Bound states of a waveguide link with two leads

· · · A → · · · ·
· · · B · · · · ·
· C D E F · · G ·
· H I · J K L M N
← O · · · P Q · R
· · · · · S · · ·

The lettered columns are 1, 2, 2, 2, 2, 2, 2 and 2 wide, and the rows, from the top, 2, 2, 2, 1, 2 and 2 high. Each arrow continues its row or column to infinity. With hard walls, bound the eigenvalues λₙ of −∇² below the continuum.

Bounds are rounded outwards (lower ones down, upper ones up). Gaps and binding energies come from the printed numbers.

The leads are 2 wide, so the continuum's edge is π²/4 = 2.467401. Cutting off the leads and separating these pieces, with Neumann conditions on all sides that aren't entirely wall, can only lower any level that lies below the edge:

piece | size | hard on | levels/π²
A | 2×2 | left, top | (1/4)² + (1/4)² = 1/8; too high: (1/4)² + (3/4)² = 5/8
B | 2×2 | left, right | too high: (1/2)² + 0 = 1/4
CH | 1×3 | left, top | too high: (1/2)² + (1/6)² = 5/18
DI | 2×3 | bottom, top | 0 + (1/3)² = 1/9; too high: (1/2)² + (1/3)² = 13/36
E | 2×2 | bottom | 0 + (1/4)² = 1/16; too high: (1/2)² + (1/4)² = 5/16
F | 2×2 | right, top | (1/4)² + (1/4)² = 1/8; too high: (1/4)² + (3/4)² = 5/8
G | 2×2 | left, right, top | too high: (1/2)² + (1/4)² = 5/16
J | 2×1 | left, bottom | too high: (1/4)² + (1/2)² = 5/16
KL | 4×1 | top | too high: 0 + (1/2)² = 1/4
M | 2×1 | bottom | too high: 0 + (1/2)² = 1/4
N | 2×1 | right, top | too high: (1/4)² + (1/2)² = 5/16
O | 1×2 | right, bottom | too high: (1/2)² + (1/4)² = 5/16
PQ | 4×2 | left, right | (1/4)² + 0 = 1/16; too high: (1/2)² + 0 = 1/4
R, S | 2×2 | left, right, bottom | too high: (1/2)² + (1/4)² = 5/16

With five values below 1/4, at most five levels lie there. Hard walls around CDHI (3×3, with 2/9) and KLPQ (4×3, with 25/144) prove at least two.

Cut each lead off. A hard wall at the cut raises the levels. A Robin wall with the coefficient κ = √(t − ε), where t is that lead's threshold, can only lower any level that lies below the energy ε. With ε at the edge, finite elements (Lehmann–Goerisch from below, Ritz from above) bracket the count:

lead kept, in widths | Robin levels ≥ | hard levels ≤ | count | time
0 | 1.547, 1.732, 2.044, 2.216, 2.966 | 1.548, 1.741, 2.160, 2.840 | 3 to 4 | 0.5 s
1/2 | 1.547, 1.737, 2.130, 2.290, 2.944 | 1.548, 1.739, 2.150, 2.528 | 3 to 4 | 0.7 s
3/2 | 1.547, 1.737, 2.141, 2.335, 2.611 | 1.548, 1.739, 2.144, 2.381, 2.953 | 4 | 0.8 s

Putting ε at each level gives the lower bounds below, and trial tails that decay at the rate κ give the upper ones. Binding is the edge minus the upper bound.

n | κ | lower | upper | binding/edge | gap/binding
1 | 0.9587 | 1.54794 | 1.54798 | 37.3% | 0.0044%
2 | 0.8539 | 1.73791 | 1.73796 | 29.6% | 0.0069%
3 | 0.5701 | 2.14219 | 2.14229 | 13.2% | 0.031%
4 | 0.3375 | 2.35334 | 2.35340 | 4.62% | 0.053%

So exactly four levels lie below the edge. The maps give the trial probabilities in percent (uncertified), with the sign of ψ, or ± where both signs matter.

n = 1, with under 1% in the leads:
 ·  · <1  ·  ·  ·  ·  ·
 ·  · <1  ·  ·  ·  ·  ·
<1 <1 <1 <1  ·  · <1  ·
<1 <1  · <1  8  8 <1 <1
<1  ·  ·  · 48 33  · <1
 ·  ·  ·  ·  3  ·  ·  ·

n = 2, with under 1% in the leads:
  ·   ·  +1   ·   ·   ·   ·   ·
  ·   ·  +6   ·   ·   ·   ·   ·
 +5 +42 +33  +5   ·   ·  <1   ·
 +1  +7   ·  <1  <1  <1  <1  <1
 <1   ·   ·   ·  <1  <1   ·  <1
  ·   ·   ·   ·  <1   ·   ·   ·

n = 3, with 2% in the leads:
  ·   ·  −6   ·   ·   ·   ·   ·
  ·   · −12   ·   ·   ·   ·   ·
 +6 +26 −22 −15   ·   ·  <1   ·
 +2  +7   ·  −2  <1  <1  <1  <1
 <1   ·   ·   ·  <1  <1   ·  <1
  ·   ·   ·   ·  <1   ·   ·   ·

n = 4, with 34% in the leads:
  ·   · +41   ·   ·   ·   ·   ·
  ·   · +10   ·   ·   ·   ·   ·
 +1  +1  −5  −7   ·   ·  <1   ·
 <1  <1   ·  −1  <1  <1  <1  <1
 <1   ·   ·   ·  <1  <1   ·  <1
  ·   ·   ·   ·  <1   ·   ·   ·